Temple's bound for LiH₃⁵⁺ as an uneven chain

Nuclei 1–4, of charges 1, 3, 1, 1, are fixed on the z axis at 0, 0.8, 2 and 3.2. An electron in ℝ³, at distances r₁, …, r₄ from them, has H = −½Δ − 1/r₁ − 3/r₂ − 1/r₃ − 1/r₄ in atomic units. We enclose its ground energy E from a trial function's mean ⟨H⟩ and variance σ².

Bounds are rounded outwards (lower ones down, upper ones up), and gaps come from the printed numbers. Each basis's ⟨H⟩ and Eckart's numerator are rounded up, and ρ and Eckart's denominator down.

The point group is C∞v, and no two sites are equivalent. The distances, which the sums use unrounded, are
site | to 1 | to 2 | to 3 | to 4 | others' charge/distance, summed | ⟨H⟩ in its 1s orbital
1 | 0 | 0.8 | 2 | 3.2 | 4.56 | −3.67
2 | 0.8 | 0 | 1.2 | 2.4 | 2.50 | −6.96
3 | 2 | 1.2 | 0 | 1.2 | 3.83 | −3.64
4 | 3.2 | 2.4 | 1.2 | 0 | 2.40 | −2.69

The ground state has no node, so the group leaves it unchanged, and all trial functions below are invariant too. If ρ is at most the next level of that symmetry, then ⟨(H−E)(H−ρ)⟩ ≥ 0, so E ≥ ⟨H⟩ − σ²/(ρ − ⟨H⟩) once ⟨H⟩ < ρ. Birman–Schwinger with N Sturmian shells on each of the 4 sites and a bounded tail certifies these floors under the first three such levels:
N | lowest | second | third | time
2 | −8.29 | −4.33 | −4.01 | 20 ms
4 | −7.35 | −3.81 | −3.22 | 20 ms
6 | −7.13 | −3.74 | −3.05 | 30 ms
8 | −7.06 | −3.73 | −3.00 | 40 ms
12 | −7.02 | −3.72 | −2.97 | 90 ms
20 | −6.999 | −3.714 | −2.951 | 0.7 s
So take ρ = −3.72.

As a first trial function u, add up
e^(−10r₁²);
4e^(−1.2r₂²) + 10e^(−10r₂²).
With T = −½Δ and V = T − H, normalized u has ⟨T⟩ = 4.11, ⟨V⟩ = 10.83, ‖Tu‖² = 62.7, 2⟨Tu,Vu⟩ = 172.3 and ⟨V²⟩ = 181.4. So ⟨H⟩ is in [−6.73, −6.72] and σ² = ‖Hu‖² − ⟨H⟩² ≈ 62.7 − 172.3 + 181.4 − 45.2, from unrounded integrals, is at most 26.7, which gives E ≥ −6.73 − 26.7/3 ≥ −15.7.

Now give each site Gaussians with exponents 0.25×2.5ʲ, j = 0–31 for s, 1–10 for p, 1–6 for d and 2–4 for f, and keep their combinations of that symmetry; the interval integrals take 4.2 s. Temple uses the Ritz vector, and Lehmann's bound is Temple's maximized over the basis, which grows in j or in angular momentum, whichever gives the smaller σ². The split is the percentage of σ² within 0.04 of a site, from 0.04 to 0.4, and beyond 0.4 (uncertified).
basis | size | ⟨H⟩ | σ² ≤ | split | Temple | Lehmann | its gap/(−E)
s, j≤3 | 16 | −6.639 | 21.9 | 42/52/6 | −14.15 | −9.79 | 45%
s, j≤6 | 28 | −6.977 | 14.4 | 88/12/<1 | −11.40 | −8.90 | 28%
s, j≤10 | 44 | −6.987 | 2.87 | 97/2/1 | −7.87 | −7.64 | 9.3%
s, j≤15 | 64 | −6.987 | 0.367 | 80/11/9 | −7.10 | −7.10 | 1.6%
s, j≤20 | 84 | −6.9877 | 0.107 | 30/40/30 | −7.021 | −7.016 | 0.40%
sp, j≤20 | 124 | −6.9916 | 0.0435 | 69/14/17 | −7.005 | −7.005 | 0.19%
sp, j≤25 | 144 | −6.99162 | 0.0167 | 20/37/43 | −6.9968 | −6.9961 | 0.064%
spd, j≤25 | 168 | −6.99206 | 0.00358 | 85/8/7 | −6.9932 | −6.9931 | 0.015%
spd, j≤31 | 192 | −6.992066 | 0.000759 | 30/38/32 | −6.99230 | −6.99227 | 0.0029%
spdf, j≤31 | 204 | −6.992069 | 0.000494 | 44/22/34 | −6.99222 | −6.99220 | 0.0019%
In the last row Temple's bound is 0.000494/3.27 ≈ 0.00015 under ⟨H⟩, and beats the Sturmian floor −6.999.

Raising the top exponent from 2384 to 232831 divides σ² by 7.8 and lifts Temple's bound by 0.77, while the unrounded ⟨H⟩ moves by 5×10⁻⁵. A missing cusp costs variance in proportion to (charge × ψ)² at the site. The best ψ has |ψ| = 0.43 at {1}, |ψ| = 2.9 at {2}, |ψ| = 0.14 at {3} and |ψ| = 0.0049 at {4}, which, counting every site, predicts shares of <1%, 100%, <1% and <1%; within 0.04 of the sites, the row s, j≤10 has <1%, 100%, <1% and <1%. In the row s, j≤3, Lehmann's vector cuts Temple's error, measured from −6.992069, 2.6-fold although only 44% of it is the wanted state; 30% is the last row's second Ritz state, at −3.71.

Leaving out some of the 204 functions moves the two unrounded bounds as follows:
left out | ⟨H⟩ rises by | Lehmann falls by
j>10 | 4.4×10⁻⁵ | 0.47
exponents up to 0.625 | 0.0012 | 0.0016
p | 0.00081 | 0.0025
d | 0.00017 | 0.0017
f | 3.3×10⁻⁶ | 6.6×10⁻⁵
those on {1} | 0.0026 | 0.0046
those on {2} | 0.65 | 1.5
those on {3} | 0.00057 | 0.00062
those on {4} | 1.5×10⁻⁶ | 4.6×10⁻⁶

With ρ = −4.33 from N = 2, Temple's last gap would be 0.00019 in place of 0.00015. Lehmann's method with two levels under ρ = −2.96 gives E ≥ −6.99218. Its floor for the second level of this symmetry, with the second Ritz value, puts that level in [−3.71288, −3.71268], which is [3.27918, 3.27950] above E. By Eckart's inequality, at most (⟨H⟩ − E)/(ρ − E) ≤ 0.00012/3.27 ≤ 3.7×10⁻⁵ of the last Ritz vector's squared norm lies outside the true state. Altogether −6.99218 ≤ E ≤ −6.992069.